The saturation field of the spin-½ Heisenberg checkerboard ladder

Each cell n ∈ ℤ has spins aₙ, bₙ, cₙ and dₙ of length ½ (ħ = 1), and

H = H₀ − h Sᶻ_total, with H₀ = Σₙ [−aₙ·cₙ − bₙ·dₙ − cₙ·aₙ₊₁ − dₙ·bₙ₊₁ − aₙ·bₙ − cₙ·dₙ + 2 (aₙ·dₙ + bₙ·cₙ)].

Bracket h_sat, the least h at which the polarized state is a ground state.

Bounds and percentage ranges are rounded outwards (lower ends down, upper ends up). Excesses come from the printed numbers.

The polarized state has ⟨H₀⟩ = −6 × 1/4 + 2 × 2 × 1/4 = −0.5 per cell. A magnon (one spin lowered by a step) of momentum k costs an eigenvalue of h + T, where the Hermitian matrix T has

T_aa = 0.5, T_bb = 0.5, T_cc = 0.5, T_dd = 0.5, T_ab = −0.5, T_ac = −0.5 (1 + e^(−ik)), T_ad = 1, T_bc = 1, T_bd = −0.5 (1 + e^(−ik)), T_cd = −0.5.

With u = cos k, det(h + T) = (h² + 0.5u − 0.5)(h² + 2h − 1.5u − 1.5). This is h²(h − 1)(h + 3) at k = 0 and h(h + 2)(h − 1)(h + 1) at k = π. Over all k, the largest root in h occurs at k = 0. Below it a magnon lowers the energy, so h_sat ≥ h₁ = 1, where det(h + T) = −0.75(u − 1)(u + 1).

For each spin let ν = ½ − Sᶻ and β = S⁺. Then, summing the quadratic form over sites, H = const + β†(h + T)β + V, with

V = Σₙ [−ν(aₙ)ν(cₙ) − ν(bₙ)ν(dₙ) − ν(cₙ)ν(aₙ₊₁) − ν(dₙ)ν(bₙ₊₁) − ν(aₙ)ν(bₙ) − ν(cₙ)ν(dₙ) + 2 [ν(aₙ)ν(dₙ) + ν(bₙ)ν(cₙ)]].

Magnons attract through ν(aₙ)ν(cₙ), ν(bₙ)ν(dₙ), ν(cₙ)ν(aₙ₊₁), ν(dₙ)ν(bₙ₊₁), ν(aₙ)ν(bₙ) and ν(cₙ)ν(dₙ), so h₁ might not suffice.

N magnons that change H₀ by E prove h_sat ≥ −E/N. On Bloch sums of the magnon pairs a₁b₁, a₁c₁, b₁d₁ and c₁d₁ with momentum 0, H₀ changes by [[0, 1, 1, 0], [1, 0, 0, 1], [1, 0, 0, 1], [0, 1, 1, 0]], with lowest level at most −1.9999, so h_sat ≥ 0.9999, not yet above h₁. Each row below limits the span from the first magnon to the last, in sites ordered a₁, b₁, c₁, d₁, a₂, …, which cramps the larger N.

N | greatest span | states | momentum | mean span | h_sat ≥ | above h₁?
2 | 48 | 192 | 0 | 2.1 | 1.2330 | yes
3 | 24 | 1104 | π | 7.2 | 1.1721 | yes
4 | 16 | 2240 | 0 | 6.4 | 1.2503 | yes
5 | 12 | 1980 | π | 8.7 | 1.1796 | yes
6 | 12 | 3168 | 0 | 9.2 | 1.2364 | yes

The four magnons favour c₁d₁a₂b₂ (9.5%), a₁c₁a₂b₂ (5.3%) and c₁d₁b₂d₂ (5.3%), with the rest spread over other configurations. A matrix-product state of bond dimension 16 has ⟨H₀⟩ ≤ −3.08328 and ⟨Sᶻ⟩ ≥ 0.00001 per cell, which gives h_sat ≥ (−0.5 + 3.08328)/(2 − 0.00001) ≥ 1.2916.

From above, H is the sum of the translates of

K = −a₁·c₁ − b₁·d₁ − c₁·a₂ − d₁·b₂ − (1/2) (a₁·b₁ + a₂·b₂) − c₁·d₁ + 2 (a₁·d₁ + b₁·c₁) − h[(1/2) (aᶻ₁ + aᶻ₂ + bᶻ₁ + bᶻ₂) + cᶻ₁ + dᶻ₁],

whose polarized state lies below all its states with 1, 2, 3 and 4 magnons beyond h ≈ 1.732, 2.121, 1.436 and 1.090 respectively (no larger number needs more than the highest of these), so h_sat ≤ 2.121. Longer runs of sites, and added terms that cancel between translates, give these upper bounds:

best cluster tried of each length | equal shares | best terms added | excess over 1.2916 | time
a₁…b₂ | 2.121 | 1.364 | 5.6% | 0.09 s
a₁…c₂ | 1.934 | 1.338 | 3.6% | 0.1 s
a₁…d₂ | 1.329 | 1.324 | 2.5% | 0.3 s
a₁…a₃ | 1.486 | 1.307 | 1.2% | 0.6 s
a₁…b₃ | 1.772 | 1.2955 | 0.30% | 3 s

So 1.2916 ≤ h_sat ≤ 1.2955, which exceeds h₁ by 29.1 to 29.6%. The lower bound comes from the matrix-product state, and the upper from the row a₁…b₃, by separate certificates that are not printed.

With coupling g on aₙ·dₙ + bₙ·cₙ, and 2, 3 and 4 magnons kept within spans of only 32, 16 and 10 sites, which can understate or hide their binding:

g | h₁ | reached at | from 2 to 4 magnons | best upper bound on a₁…b₃
3 | 2 | k = 0 | 2.2257 (N = 2) | 2.2809
4 | 3 | k = 0 | 3.2217 (N = 2) | 3.2734
6 | 5 | k = 0 | 5.2174 (N = 2) | 5.2668